Smearing bounds for a quantum plasma of four species

Point charges Z fill space on a rigid background of charge density −3/(4πr_s³), with Coulomb forces, in Hartree units. We bound the ground-state energy per particle, ε, at r_s = 0.03, 0.3, 1 and 3.

Species | Fixed share | Z | Mass | Statistics
A | 0.4 | 1 | 1 | Bose
B | 0.1 | 2 | 4 | Bose
C | 0.3 | 4 | 5 | Fermi, two flavours
D | 0.2 | 5 | 8 | Fermi, two flavours

Bounds are rounded outwards (lower ones down, upper ones up) unless marked ≈, and each species' trial energy is rounded up. Gaps come from the printed numbers.

Following Lieb and Narnhofer, smear each charge over a radius R, with a share Q(y) of it within yR. By Newton's theorem that lowers the repulsion, and with the self-energies Z²α/R added the electrostatic energy is positive. Here α = (1 + ∫₀¹Q²/y² dy)/2. The background costs ZβR²/(2r_s³) more, with β = ∫₀¹y² dQ. The best R = r_s∛(Zα/β) bounds the potential energy by −cZ^(5/3)/r_s, where c = (3/2)∛(α²β).

(a) The density ∝ y²(1 + 3y)(1 − y)² has Q = (168/23)y⁵ + (140/23)y⁶ − (600/23)y⁷ + (315/23)y⁸, so Q²/y² = (28224/529)y⁸ + (47040/529)y⁹ − (182000/529)y¹⁰ − (62160/529)y¹¹ + (448200/529)y¹² − (378000/529)y¹³ + (99225/529)y¹⁴. Then 2α = 1 + 3136/529 + 4704/529 − 182000/5819 − 5180/529 + 448200/6877 − 27000/529 + 6615/529 = 105172/75647, and β = 120/23 + 105/23 − 1400/69 + 252/23 = 31/69. So ∛(α/β) = 1.157 and c ≤ 0.9016.

(b) The density ∝ (1 + y³)(1 − y²)/y² has Q = (4/3)y − (4/9)y³ + (1/3)y⁴ − (2/9)y⁶, so Q²/y² = 16/9 − (32/27)y² + (8/9)y³ + (16/81)y⁴ − (8/9)y⁵ + (1/9)y⁶ + (16/81)y⁷ − (4/27)y⁸ + (4/81)y¹⁰. Then 2α = 1 + 16/9 − 32/81 + 2/9 + 16/405 − 4/27 + 1/63 + 2/81 − 4/243 + 4/891 = 236216/93555, and β = 4/9 − 4/15 + 2/9 − 1/6 = 7/30. So ∛(α/β) = 1.756 and c ≤ 1.0787.

(c) The density ∝ (1 + 3y)(1 − y⁵)/y has Q = (28/55)y² + (56/55)y³ − (8/55)y⁷ − (21/55)y⁸, so Q²/y² = (784/3025)y² + (3136/3025)y³ + (3136/3025)y⁴ − (448/3025)y⁷ − (2072/3025)y⁸ − (2352/3025)y⁹ + (64/3025)y¹² + (336/3025)y¹³ + (441/3025)y¹⁴. Then 2α = 1 + 784/9075 + 784/3025 + 3136/15125 − 56/3025 − 2072/27225 − 1176/15125 + 64/39325 + 24/3025 + 147/15125 = 2477144/1769625, and β = 14/55 + 168/275 − 56/495 − 84/275 = 1106/2475. So ∛(α/β) = 1.161 and c ≤ 0.9041.

The uniform ball has α = β = 3/5 and c = 9/10, the best of these. Here ⟨Z^(5/3)⟩ = 0.4 + 0.1 × 3.17480 + 0.3 × 10.0794 + 0.2 × 14.6201 = 6.66532, which one radius for all would raise to ∛(⟨Z²⟩²⟨Z⟩) = ∛(10.6² × 2.8) = 6.80127. Ideal Fermi seas bound the kinetic energy by (0.3 × 0.0498519 + 0.2 × 0.0237776)/r_s² ≈ 0.0197111/r_s². From above, fermions take the best of a Fermi sea, a polarized one and a polarized determinant of Gaussians on a bcc lattice while bosons take a Bogoliubov state or a bcc crystal of Gaussians. The species are either mixed but independent, or apart in neutral domains, and the table has each one's energy per particle.

r_s | 0.03 | 0.3 | 1 | 3
ε ≥, uniform balls of one radius | −182.2 | −20.19 | −6.102 | −2.039
ε ≥, (a) | −178.5 | −19.82 | −5.990 | −2.001
ε ≥, (b) | −217.8 | −23.75 | −7.171 | −2.395
ε ≥, (c) | −179.0 | −19.87 | −6.007 | −2.007
ε ≥, uniform balls with R ∝ ∛Z | −178.1 | −19.78 | −5.980 | −1.998
A mixed | −3.1 (Bogoliubov) | −0.47 (Bogoliubov) | −0.163 (Bogoliubov) | −0.058 (Bogoliubov)
B mixed | −13.4 (Bogoliubov) | −2.21 (crystal) | −0.896 (crystal) | −0.338 (crystal)
C mixed | −60.6 (sea) | −17.33 (crystal) | −5.928 (crystal) | −2.100 (crystal)
D mixed | −174.1 (crystal) | −26.65 (crystal) | −8.584 (crystal) | −2.961 (crystal)
ε ≤, mixed | −55.5 | −10.93 | −3.650 | −1.279
A apart | −5.2 (Bogoliubov) | −0.82 (Bogoliubov) | −0.293 (Bogoliubov) | −0.108 (Bogoliubov)
B apart | −29.1 (Bogoliubov) | −3.56 (Bogoliubov) | −1.783 (crystal) | −0.743 (crystal)
C apart | −56.4 (sea) | −21.92 (crystal) | −7.688 (crystal) | −2.751 (crystal)
D apart | −210.3 (crystal) | −36.43 (crystal) | −11.912 (crystal) | −4.137 (crystal)
ε ≤, apart | −63.9 | −14.54 | −4.984 | −1.770
best gap/(0.9⟨Z^(5/3)⟩/r_s) | 57% | 26% | 17% | 11%